Bottom of the lowest band, from local energies, in a one-dimensional lattice with a centre of inversion

A particle in the infinite continuum has H = −∇² + V, where

V = −1.5 C₁ + 0.4 C₂
C₁ = cos x
C₂ = cos 4x

Here x is the position times the lattice's wave number b, and energies are in units of ħ²b²/2m. Bound the least energy E₀, which is measured from V's mean.

Bounds are rounded outwards (lower ones down, upper ones up). Percentages come from the printed numbers.

Term by term V ≥ −(1.5×1 + 0.4×1) = −1.9, and subdividing the cell proves V ≥ v = −1.54. To improve on E₀ ≥ −1.54, write H = (∇ + ∇S)†·(∇ + ∇S) + ε, with S real and periodic. Here ε = V + ∇²S − |∇S|² is the local energy of exp(−S). The first term is nonnegative and annihilates exp(−S), so min ε ≤ E₀ ≤ max ε (Barta).

Build S from C₁ and C₂. Each symmetrized wave C below has −∇²C = tC, so its coefficient in ∇Cᵢ·∇Cⱼ is that in CᵢCⱼ times (tᵢ + tⱼ − t)/2.

wave | t | size at most
C₁ | 1 | 1
C₂ | 16 | 1
C₃ = cos 2x | 4 | 1
C₄ = cos 3x | 9 | 1
C₅ = cos 5x | 25 | 1
C₆ = cos 8x | 64 | 1

C₁² = 1/2 + (1/2) C₃, so |∇C₁|² = 1/2 − (1/2) C₃
C₁C₂ = (1/2) C₄ + (1/2) C₅, so ∇C₁·∇C₂ = 2 C₄ − 2 C₅
C₂² = 1/2 + (1/2) C₆, so |∇C₂|² = 8 − 8 C₆

For S = s₁C₁ + s₂C₂, ε has mean −0.5 s₁² − 8 s₂², and its terms include C₁ times −1.5 − s₁ and C₂ times 0.4 − 16 s₂.

The coefficients −1.5 and 0.025 would make ∇²S cancel V. Tuned for a term-by-term estimate, S = −0.4 C₁ + 0.025 C₂ gives
ε = −0.085 − 1.1 C₁ + 0.08 C₃ + 0.04 C₄ − 0.04 C₅ + 0.005 C₆.
The waves add up to at most 1.2650 in size, so E₀ ≥ −1.350.

Tuned for the true minimum, S = −0.64 C₁ + 0.024 C₂ gives
ε = −0.209408 − 0.86 C₁ + 0.016 C₂ + 0.2048 C₃ + 0.06144 C₄ − 0.06144 C₅ + 0.004608 C₆.
At x = 0, ε ≈ −0.844, and subdivision proves −0.850 ≤ ε ≤ 0.88 everywhere.

Since min ε is concave in S, it can be maximized numerically, and then proved by subdivision. The listed waves join S in order of their terms' sizes in the last ε above. The shortfall is measured from the upper end of −0.7108776 ≤ E₀ ≤ −0.7108775, which Ritz's method and a Schur complement give in 56 fully symmetric functions (the ground state is positive, so it has that symmetry).

waves in S | rounded coefficients of C₁, C₂ | E₀ ≥ | relative shortfall | time
C₁ and C₂ | −0.64, 0.024 | −0.848 | 19% | 6 ms
+ C₃, C₄ | −1.0, 0.02 | −0.725 | 2.0% | 14 ms
+ C₅, C₆ | −1.1, 0.02 | −0.7178 | 0.97% | 23 ms
+ 6 more from the previous row's ε | −1.2, 0.03 | −0.710911 | 0.0047% | 45 ms

Second-order perturbation theory gives −1.5²×(1/2)/1 − 0.4²×(1/2)/16 ≈ −1.130, which is provably too low, by about 59% of |E₀|.

Scale V by λ, and compare the first row's bound and relative shortfall with those of the Schur complement on the 5 functions of least t, which lowers λV among the rest to a floor proved afresh for each λ. Barta's bounds use the unrounded coefficients.

λ | E₀ at most | floor of λV | rounded coefficients in S | Barta | Schur
0.25 | −0.06677536 | −0.385 | −0.27, 0.007 | −0.1165 (74%) | −0.06677547 (0.00016%)
1 | −0.7108775 | −1.54 | −0.64, 0.024 | −0.848 (19%) | −0.710911 (0.0047%)
4 | −4.2873 | −6.15 | −1.2, 0.08 | −4.47 (4.3%) | −4.2909 (0.084%)
16 | −19.88 | −24.6 | −2.2, 0.26 | −20.23 (1.8%) | −20.22 (1.7%)

The Schur bound is the higher at each of these depths.